A stack of six layers of electrons

Fermions with the Coulomb interaction fill parallel planes, each with density 1/(πr_s²) and a neutralizing background in that plane, with no tunnelling. In Hartree units, we bound the ground-state energy per particle, ε, for d = 4, 10 and 20.

Layer | Height z | Charge | r_s | Flavours | Principal masses
1 | 0 | −1 | 10 | 6 | 1, 5
2 | d | −1 | 8 | 2 | 1, 2
3 | 2d | −1 | 8 | 2 | 0.5
4 | 4d | −1 | 10 | 4 | 2, 8
5 | 5d | −1 | 15 | 2 | 1, 2
6 | 6d | −1 | 15 | 4 | 1, 9

Bounds on ε are rounded outwards (lower ones down, upper ones up). Gaps and the trial's gain come from the printed numbers.

A layer with ν flavours has kinetic energy at least t = 1/(ν m r_s²), and its Fermi sea has the exchange energy −8/(3π√ν r_s), with m the masses' geometric mean and exchange reduced by the ellipse. From above, each layer is independently a sea, a polarized sea or a crystal (a polarized determinant of Gaussians on a triangular lattice). Let x be its share of the particles.

Layer | Share x | t | Exchange | Best state | Kinetic | Potential
1 | 144/866 | 0.000745 | −0.0333 | crystal | 0.01202 | −0.09940
2 | 225/866 | 0.005524 | −0.0745 | crystal | 0.02029 | −0.12178
3 | 225/866 | 0.015625 | −0.0750 | crystal | 0.03936 | −0.11459
4 | 144/866 | 0.000625 | −0.0412 | crystal | 0.00865 | −0.10277
5 | 64/866 | 0.001571 | −0.0397 | crystal | 0.00789 | −0.06753
6 | 64/866 | 0.000370 | −0.0263 | crystal | 0.00584 | −0.06753
So Σxt = 0.00587 and ε ≤ −0.0850.

From below (Onsager, Lieb–Narnhofer), smear each charge of layer i, and its background, over a ball of radius Rᵢ, and let zᵢⱼ be the layers' distances. By Newton's theorem that can only lower repulsion. The smeared energy is positive, once the self-energies 3x/(5R) are added. A sheet's potential is −2πn|z|, so unsmearing the backgrounds costs xᵢ⟨|zᵢⱼ + h − h′| − zᵢⱼ⟩/r_s,j² for each ordered pair of layers, h and h′ being heights in their balls. Within a layer that's 18xR/(35r_s²). For hollow shells 3/5 and 18/35 become 1/2 and 2/3.

d = 4 | 1 | 2 | 3 | 4 | 5 | 6
R | 7.1 | 6.1 | 6.4 | 8 | 8.6 | 9.8
R/r_s | 0.71 | 0.76 | 0.80 | 0.80 | 0.57 | 0.65
self-energy | 0.01405 | 0.02556 | 0.02436 | 0.01247 | 0.00516 | 0.00452
own background | 0.00607 | 0.01274 | 0.01336 | 0.00684 | 0.00145 | 0.00166
The overlap 2–3 (6.1 + 6.4 > 4) costs 0.00523, 1–2 (7.1 + 6.1 > 4) costs 0.00397, 4–5 (8 + 8.6 > 4) costs 0.00204, 5–6 (8.6 + 9.8 > 4) costs 0.00115 and 3–4 (6.4 + 8 > 8) costs 0.00057. The remaining overlaps 1–3, 2–4, 3–5, 3–6 and 4–6 together cost 0.00090. So ε ≥ 0.00587 − 0.08612 − 0.04212 − 0.01386, which certifies −0.1363.

d = 10 | 1 | 2 | 3 | 4 | 5 | 6
R | 9.5 | 7.8 | 8.2 | 10.1 | 11 | 13.3
R/r_s | 0.95 | 0.98 | 1.0 | 1.0 | 0.73 | 0.89
self-energy | 0.01050 | 0.01999 | 0.01901 | 0.00988 | 0.00403 | 0.00333
own background | 0.00812 | 0.01628 | 0.01712 | 0.00864 | 0.00186 | 0.00225
The overlap 1–2 (9.5 + 7.8 > 10) costs 0.00054, 4–5 (10.1 + 11 > 10) costs 0.00051, 2–3 (7.8 + 8.2 > 10) costs 0.00044 and 5–6 (11 + 13.3 > 10) costs 0.00044. The remaining overlap 4–6 costs less than 0.00001. So ε ≥ 0.00587 − 0.06674 − 0.05427 − 0.00194, which certifies −0.1171.

d = 20 | 1 | 2 | 3 | 4 | 5 | 6
R | 10.8 | 8.6 | 8.6 | 10.7 | 15.2 | 15.5
R/r_s | 1.1 | 1.1 | 1.1 | 1.1 | 1.0 | 1.0
self-energy | 0.00924 | 0.01813 | 0.01813 | 0.00932 | 0.00292 | 0.00286
own background | 0.00924 | 0.01796 | 0.01796 | 0.00915 | 0.00257 | 0.00262
The overlap 5–6 (15.2 + 15.5 > 20) costs 0.00005 and 4–5 (10.7 + 15.2 > 20) costs 0.00001. So ε ≥ 0.00587 − 0.06060 − 0.05950 − 0.00006, which certifies −0.1143.

ε ≥ | d = 4 | d = 10 | d = 20
equal shells | −0.1449 (R = 5.5) | −0.1238 (R = 7) | −0.1212 (R = 7.9)
unequal shells | −0.1428 | −0.1219 | −0.1190
unequal balls | −0.1363 | −0.1171 | −0.1143
best gap/0.0909, the trial's gain over Σxt | 56% | 35% | 32%